Weighted cluster bounds for the extended Hubbard model of poly(thieno[3,2-b]thiophene-2,5-diyl)

An infinite chain of C6H2S2 units is modelled by one π orbital on each of the sites A, B, D, E, G, L (carbon); C, F (sulfur). Each cell's bonds, with the far end's cell offset in brackets, are of six types:
  α: A–B, G–L, with t = 2.6
  β: D–E, with t = 2.6
  γ: B–D, E–G, with t = 2.2
  δ: L–A(1), with t = 2.2
  ζ: A–C, F–L, with t = 1.7
  θ: C–E, D–F, with t = 1.7
Coordination numbers are 3 for A, D, E and L, and 2 for B, C, F and G.

  H = Σ_bonds [−t T_ij + V q_i q_j] + Σ_sites (U/2) q_i²,

with T_ij = Σ_σ (c†_iσ c_jσ + h.c.) and q_i = n_i − Z_i. Here V = 2 and U = 8; Z = 1 on A, B, D, E, G and L; Z = 2 on C and F. Energies are in eV. There are n = 5/4 electrons per site, or 10 per cell, and e is the ground-state energy per site. How well do clusters of 2 to 7 sites bound e from below?

Bounds are rounded outwards (lower ones down, upper ones up), and levels are rounded down unless marked “about”. Unless stated otherwise, gaps and percentages come from the printed numbers.

Single bonds. Sharing each site's terms equally among its bonds writes H − μ Σ q_i, with μ = 6.5, as a sum of two-site operators h.
  α, 2 per cell (1 = A, 2 = B): h = −2.6 T_12 + 2 q_1 q_2 + (4/3) q_1² + 2 q_2² − (13/6) q_1 − 3.25 q_2. Its lowest level, with two electrons, is −4.6623.
  β, 1 per cell (1 = D, 2 = E): h = −2.6 T_12 + 2 q_1 q_2 + (4/3)(q_1² + q_2²) − (13/6)(q_1 + q_2). Its lowest level, with two electrons, is −4.8774.
  γ, 2 per cell (1 = B, 2 = D): h = −2.2 T_12 + 2 q_1 q_2 + 2 q_1² + (4/3) q_2² − 3.25 q_1 − (13/6) q_2. Its lowest level, with two electrons, is −3.8807.
  δ, 1 per cell (1 = L, 2 = A): h = −2.2 T_12 + 2 q_1 q_2 + (4/3)(q_1² + q_2²) − (13/6)(q_1 + q_2). Its lowest level, with two electrons, is −4.0793.
  ζ, 2 per cell (1 = A, 2 = C): h = −1.7 T_12 + 2 q_1 q_2 + (4/3) q_1² + 2 q_2² − (13/6) q_1 − 3.25 q_2. Its lowest level, with three electrons, is −0.8774.
  θ, 2 per cell (1 = C, 2 = E): h = −1.7 T_12 + 2 q_1 q_2 + 2 q_1² + (4/3) q_2² − 3.25 q_1 − (13/6) q_2. Its lowest level, with three electrons, is −0.8774.
A cell has ⟨Σ q_i⟩ = 0, so e ≥ [2 × (−4.6623) − 4.8774 + 2 × (−3.8807) − 4.0793 + 2 × (−0.8774) + 2 × (−0.8774)]/8 ≥ −3.6941.

Upper bounds come from trial states. Uncorrelated sites, filled at random so as to minimize just the on-site terms, have energy 0. A Hartree–Fock state (local spins up to 0.22, hardly any net spin) gives e ≤ −1.4503. Matrix-product states of bond dimension 16, 40 and 100 give e ≤ −1.6357, −1.6448 and −1.6452. A gap is the distance from a lower bound to −1.6452, relative to the energy 1.6452 gained over the uncorrelated sites.

Anderson's clusters. Averaging a ground state over the lattice's symmetries keeps its energy and gives equivalent terms equal means. The equivalent sites are A ~ L, B ~ G, C ~ F and D ~ E. So if a cluster operator h has the same total coefficient, for each type of term, as one cell of H − μ Σ q_i, then 8e = ⟨h⟩, which is at least the lowest level λ of h over all sectors of particle number and Sᶻ. Each bound has its own best μ, and a cluster's means refer to a mixture of the lowest states of h with the right density. Several clusters (I, II, …) may share h, and then their λ add. In equal sharing, each of them counts once for every symmetric copy that it has per cell. The table gives the lower bound on e when each total is shared equally, and when the shares are optimized. Sites are named by position, so B1 is site B of cell 1.
row | sites | shape | bonds | largest sector | equal weights | optimized | gap | seconds
(a) | B0 D0 E0; G0 L0 A1; A0 C0 E0 | path; path; path | 1β 1γ; 1α 1δ; 1ζ 1θ | 9 | −2.6333 | −2.4025 | 46% | 0.2
(b) | A0 B0 D0; A0 C0 E0; B0 D0 E0; G0 L0 A1 | path; path; path; path | 1α 1γ; 1ζ 1θ; 1β 1γ; 1α 1δ | 9 | −2.3860 | −2.2513 | 37% | 0.2
(c) | B0 D0 E0 F0; F0 G0 L0 A1; A0 B0 D0 E0 | star; star; path | 1β 1γ 1θ; 1α 1δ 1ζ; 1α 1β 1γ | 36 | −2.2660 | −2.0072 | 22% | 0.5
(d) | B0 D0 E0 F0; F0 G0 L0 A1; A0 B0 C0 D0 | star; star; path | 1β 1γ 1θ; 1α 1δ 1ζ; 1α 1γ 1ζ | 36 | −2.2306 | −1.9858 | 21% | 0.5
(e) | A0 B0 C0 D0 E0; F0 G0 L0 A1 B1; A0 B0 D0 E0 F0 | 5-ring; tree; tree | 1α 1β 1γ 1ζ 1θ; 2α 1δ 1ζ; 1α 1β 1γ 1θ | 100 | −2.1530 | −1.9290 | 17% | 2
(f) | A0 B0 C0 D0 E0; E0 F0 G0 L0 A1; A0 B0 D0 E0 F0 | 5-ring; tree; tree | 1α 1β 1γ 1ζ 1θ; 1α 1γ 1δ 1ζ; 1α 1β 1γ 1θ | 100 | −2.2257 | −1.9198 | 17% | 1
(g) | D0 E0 F0 G0 L0 A1; A0 B0 C0 D0 E0 G0 | 5-ring, one dangling site; 5-ring, one dangling site | 1α 1β 1γ 1δ 1ζ 1θ; 1α 1β 2γ 1ζ 1θ | 400 | −1.9564 | −1.7911 | 8.9% | 1
(h) | B0 D0 E0 F0 G0 L0 A1 | 5-ring, two dangling sites | 1α 1β 2γ 1δ 1ζ 1θ | 1225 | −1.9494 | −1.7655 | 7.3% | 2
Optimized, (e) with 5 sites beats every equal-weight row.

Number the sites as listed, from 1. Row (h) has bonds α 56, β 23, γ 12 35, δ 67, ζ 46, θ 24. In its certificate, at μ = 1.38, h is the sum over rows of the coefficient times the average of the operators.
operators | equal share | mean at equal shares (uncertified) | optimized coefficient, rounded
T_ij on γ bonds, total −4.4:
  T_12 | 1/2 | 1.01 | −1.21
  T_35 | 1/2 | 0.73 | −3.19
q_i² on A and L, total 8:
  q_6² | 1/2 | 0.43 | 7.54
  q_7² | 1/2 | 0.09 | 0.46
q_i² on B and G, total 8:
  q_1² | 1/2 | 0.17 | 0.45
  q_5² | 1/2 | 0.42 | 7.55
q_i² on D and E, total 8:
  q_2² | 1/2 | 0.35 | 4.67
  q_3² | 1/2 | 0.30 | 3.33
q_i q_j on γ bonds, total 4:
  q_1 q_2 | 1/2 | −0.11 | 1.55
  q_3 q_5 | 1/2 | −0.08 | 2.45
q_i on A and L, total −2.76:
  q_6 | 1/2 | 0.03 | −2.15
  q_7 | 1/2 | 0.03 | −0.61
q_i on B and G, total −2.76:
  q_1 | 1/2 | 0.07 | −0.53
  q_5 | 1/2 | 0.03 | −2.23
q_i on D and E, total −2.76:
  q_2 | 1/2 | 0.03 | −1.41
  q_3 | 1/2 | 0.08 | −1.35
The terms that leave no choice add −5.2 T_56 − 2.6 T_23 − 2.2 T_67 − 3.4 T_46 − 3.4 T_24 + 8 q_4² + 4 q_5 q_6 + 2 q_2 q_3 + 2 q_6 q_7 + 4 q_4 q_6 + 4 q_2 q_4 − 2.76 q_4.
With 0, 1, 2, … electrons the lowest levels are about 97.80, 61.38, 35.08, 16.92, 3.03, −5.89, −11.75, −13.09, −14.123, −14.126, −13.84, −9.52, −1.00, 10.05, 27.72. The proved minimum gives e ≥ −14.1265/8 ≥ −1.7659. A separate certificate, not shown, has less rounded coefficients, and its own minimum over all particle numbers gives −1.7655. Equal weights let ⟨q_6²⟩ exceed ⟨q_7²⟩ by 0.34, and the optimum brings both to about 0.35.

Reweighting (h) gains 0.1839, or 60% of its gap at equal weights. By the unrounded bounds of separate runs, reweighting only q_i² gives 82% of that gain, only T_ij gives 4%, only q_i q_j gives 1% and only q_i gives 1%. Reweighting all but q_i² gives 5%, all but T_ij gives 93%, all but q_i q_j gives over 99% and all but q_i gives 94%.

The gap 0.1203 of (h) splits among the terms of H by the difference of their uncertified means:
term | coefficient per site | mean in the bound | in the best trial state | part of the gap
T_ij on α bonds | −0.65 | 1.400 | 1.492 | −0.060
T_ij on β bonds | −0.325 | 1.274 | 1.414 | −0.046
T_ij on γ bonds | −0.55 | 1.064 | 0.801 | 0.145
T_ij on δ bonds | −0.275 | 0.968 | 0.635 | 0.092
T_ij on ζ bonds | −0.425 | 0.551 | 0.571 | −0.009
T_ij on θ bonds | −0.425 | 0.650 | 0.551 | 0.042
q_i² on A and L | 1 | 0.354 | 0.332 | −0.022
q_i² on B and G | 1 | 0.338 | 0.317 | −0.021
q_i² on C and F | 1 | 0.166 | 0.145 | −0.021
q_i² on D and E | 1 | 0.357 | 0.345 | −0.012
q_i q_j on α bonds | 0.5 | −0.190 | −0.201 | −0.006
q_i q_j on β bonds | 0.25 | −0.165 | −0.186 | −0.005
q_i q_j on γ bonds | 0.5 | −0.127 | −0.086 | 0.021
q_i q_j on δ bonds | 0.25 | −0.114 | −0.064 | 0.013
q_i q_j on ζ bonds | 0.5 | −0.0571 | −0.0569 | 0.0001
q_i q_j on θ bonds | 0.5 | −0.074 | −0.056 | 0.009

Result: −1.7655 ≤ e ≤ −1.6452 eV, a gap of 7.3%. The lower bound comes from the separate certificate for row (h). The best mean-field energy found, −1.4503, is too high by 0.1949 to 0.3152.